Ground-state bootstrap of a soft mode with two components

On the whole of ℝ², with ħ = 1, H = ½(p_x² + p_y²) + V and
  V = 0.5(x² + y²) + 0.5(x² + y²)² + 3x²y² + 0.5(x² + y²)³ − xy.
Bound the ground energy E₀ on both sides.

Bounds, including derived ones, are rounded outwards (lower ones down, upper ones up). Widths, growth factors and percentages come from the printed numbers, and keep two significant digits.

Expanded, V = 0.5x⁶ + 1.5x⁴y² + 1.5x²y⁴ + 0.5y⁶ + 0.5x⁴ + 4x²y² + 0.5y⁴ + 0.5x² − xy + 0.5y². The ground state is invariant under (x, y) → (−x, −y) and (x, y) → (y, x). The partial derivatives of V are
  V_x = 3x⁵ + 6x³y² + 3xy⁴ + 2x³ + 8xy² + x − y
  V_y = 3x⁴y + 6x²y³ + 3y⁵ + 8x²y + 2y³ − x + y
Stationarity, ⟨[H, O]⟩ = 0, gives
  O = xp_x: ⟨p_x²⟩ = 3⟨x⁶⟩ + 6⟨x⁴y²⟩ + 3⟨x²y⁴⟩ + 2⟨x⁴⟩ + 8⟨x²y²⟩ + ⟨x²⟩ − ⟨xy⟩
So E₀ = ⟨ε⟩, with ε = 2x⁶ + 6x⁴y² + 6x²y⁴ + 2y⁶ + 1.5x⁴ + 12x²y² + 1.5y⁴ + x² − 2xy + y².

Every state has ⟨O†O⟩ ≥ 0, and the ground state also has ⟨O†[H, O]⟩ ≥ 0, as O cannot lower its energy. For O = ∂_x + W, with a polynomial W, these are ⟨P⟩ ≥ 0 and ⟨N⟩ ≥ 0, where
  P = xV_x + W² − W_x, N = ½V_xx − 2WV_x + 0.5|∇W|², and likewise in the other variables.

From below:
  O = ∂_x + 1.84x − 0.253y + 0.542x³ + 1.15xy² + 0.133y³: P₁ = 3.293764x⁶ + 7.2466x⁴y² + 0.144172x³y³ + 4.3225x²y⁴ + 0.3059xy⁵ + 0.017689y⁶ + 3.99456x⁴ − 0.274252x³y + 12.232x²y² − 0.09246xy³ − 0.067298y⁴ + 2.7596x² − 1.93104xy − 1.085991y² − 1.84
  O = ∂_y − 0.253x + 1.84y + 0.133x³ + 1.15x²y + 0.542y³: P₂ = 0.017689x⁶ + 0.3059x⁵y + 4.3225x⁴y² + 0.144172x³y³ + 7.2466x²y⁴ + 3.293764y⁶ − 0.067298x⁴ − 0.09246x³y + 12.232x²y² − 0.274252xy³ + 3.99456y⁴ − 1.085991x² − 1.93104xy + 2.7596y² − 1.84
  ε − 0.5P₁ − 0.5P₂ = 0.3442735x⁶ − 0.15295x⁵y + 0.21545x⁴y² − 0.144172x³y³ + 0.21545x²y⁴ − 0.15295xy⁵ + 0.3442735y⁶ − 0.463631x⁴ + 0.183356x³y − 0.232x²y² + 0.183356xy³ − 0.463631y⁴ + 0.1631955x² − 0.06896xy + 0.1631955y² + 1.84
This equals 1.84 + vᵀGv, where the positive pivots of G's Gaussian elimination show that it is a sum of squares:
  v = (y³, xy², x²y, x³, y, x), G = [0.3442735, −0.076475, 0.066, −0.04, −0.2318155, 0.038; −0.076475, 0.08345, −0.032086, 0.066, 0.053678, −0.058; 0.066, −0.032086, 0.08345, −0.076475, −0.058, 0.053; −0.04, 0.066, −0.076475, 0.3442735, 0.038678, −0.2318155; −0.2318155, 0.053678, −0.058, 0.038678, 0.1631955, −0.03448; 0.038, −0.058, 0.053, −0.2318155, −0.03448, 0.1631955], pivots ≈ 0.34, 0.066, 0.066, 0.25, 0.0045, 0.0041
Hence E₀ ≥ 1.84.

From above:
  O = ∂_x + 3.5x − 0.1y: N₃ = −21x⁶ + 0.6x⁵y − 42x⁴y² + 1.2x³y³ − 21x²y⁴ + 0.6xy⁵ − 6.5x⁴ + 0.4x³y − 47x²y² + 1.6xy³ + 1.5y⁴ − 4x² + 7.2xy + 3.8y² + 6.63
  O = ∂_y − 0.1x + 3.5y: N₄ = 0.6x⁵y − 21x⁴y² + 1.2x³y³ − 42x²y⁴ + 0.6xy⁵ − 21y⁶ + 1.5x⁴ + 1.6x³y − 47x²y² + 0.4xy³ − 6.5y⁴ + 3.8x² + 7.2xy − 4y² + 6.63
  −ε − 0.15N₃ − 0.15N₄ = 1.15x⁶ − 0.18x⁵y + 3.45x⁴y² − 0.36x³y³ + 3.45x²y⁴ − 0.18xy⁵ + 1.15y⁶ − 0.75x⁴ − 0.3x³y + 2.1x²y² − 0.3xy³ − 0.75y⁴ − 0.97x² − 0.16xy − 0.97y² − 1.989
This equals −2.7 + Σ vᵀGv:
  v = (y², x², 1), G = [1.076, 1.068, −0.862; 1.068, 1.076, −0.862; −0.862, −0.862, 0.711], pivots ≈ 1.1, 0.016, 0.018
  v = (y³, xy², x²y, x³, y, x), G = [1.15, −0.09, 0.017, 0.076, −0.913, 0.019; −0.09, 3.416, −0.256, 0.017, −0.169, −0.009; 0.017, −0.256, 3.416, −0.09, −0.009, −0.169; 0.076, 0.017, −0.09, 1.15, 0.019, −0.913; −0.913, −0.169, −0.009, 0.019, 0.754, −0.08; 0.019, −0.009, −0.169, −0.913, −0.08, 0.754], pivots ≈ 1.2, 3.4, 3.4, 1.1, 0.0065, 0.0062
Hence E₀ ≤ 2.7.

Give weight 1 to x and y and weight 3 to each momentum. Both conditions, for all O up to a total weight, and stationarity, for products of two such O, form a semidefinite program in the moments. Its least and greatest ⟨H⟩ bound E₀, and its duals are checked exactly. The width between the bounds is relative to the zero-point energy, E₀ − min V ≈ 1.87.

constraints | free moments | lower | upper | width | seconds
⟨V⟩ with position moments only | 9 | −0.0001 | none | — | 0.03
weight 3, without ⟨O†[H, O]⟩ ≥ 0 | 9 | 1.843 | none | — | 0.04
weight 3 (12 operators) | 12 | 1.843 | 2.30 | 0.24 | 0.07
weight 4 (21 operators) | 21 | 1.861 | 1.8761 | 0.0081 | 0.1
weight 5 (33 operators) | 31 | 1.87144 | 1.87207 | 3.4×10⁻⁴ | 0.2
weight 6 (51 operators) | 42 | 1.8717571 | 1.871778 | 1.1×10⁻⁵ | 0.4
weight 7 (75 operators) | 57 | 1.87176573 | 1.87176577 | 2.1×10⁻⁸ | 1

Trial states give E₀ ≤ 1.899 (Hartree product) and E₀ ≤ 1.87176575 (44 oscillator states a variable). The bootstrap's upper bound passes the first at weight 4.

With constraints left out at weight 5, each bound's distance from the opposite end of the best interval, [1.87176573, 1.87176575], grows by the factor in brackets:

restriction | lower | upper
momenta appear in no product | 1.8691 (×8.2) | 2.17 (×980)
no O above weight 3 mixes variables | 1.8694 (×7.3) | 2.02 (×490)
⟨O†O⟩ only without momenta | 1.35 (×1600) | 1.954 (×270)
⟨O†[H, O]⟩ ≥ 0 only to weight 4, stationarity kept | 1.87144 (×1.0) | 1.8755 (×12)
⟨O†O⟩ only to weight 4 | 1.8626 (×28) | 1.8750 (×11)

The same constraints bound other means. The further columns are uncertified.

mean of | certified at weight 5 | a loose optimum at weight 3, without ⟨O†[H, O]⟩ ≥ 0 | Hartree product state
x² | [0.20775, 0.20813] | 0.21 | 0.20
xy | [0.01367, 0.01395] | 0.013 | 0 within 10⁻⁴
x⁴ | [0.11989, 0.12020] | 0.13 | 0.11
p_x² | [1.23836, 1.23908] | 1.21 | 1.25

O = x + y − 0.09x³ − 0.16x²y − 0.16xy² − 0.09y³ has zero mean, ⟨O[H, O]⟩ ≤ 0.8335 and ⟨O²⟩ ≥ 0.3729, so E₁ − E₀ ≤ 2.236 (diagonalization gives 2.232). The variance of x is at least 0.207, so the dipole sum rule makes its polarizability at least 4 × 0.207² ≥ 0.171. A Gaussian with variances 0.2 and 0.2 gives E₀ ≤ 1.9220, above the best upper bound by 2.7% of the zero-point energy.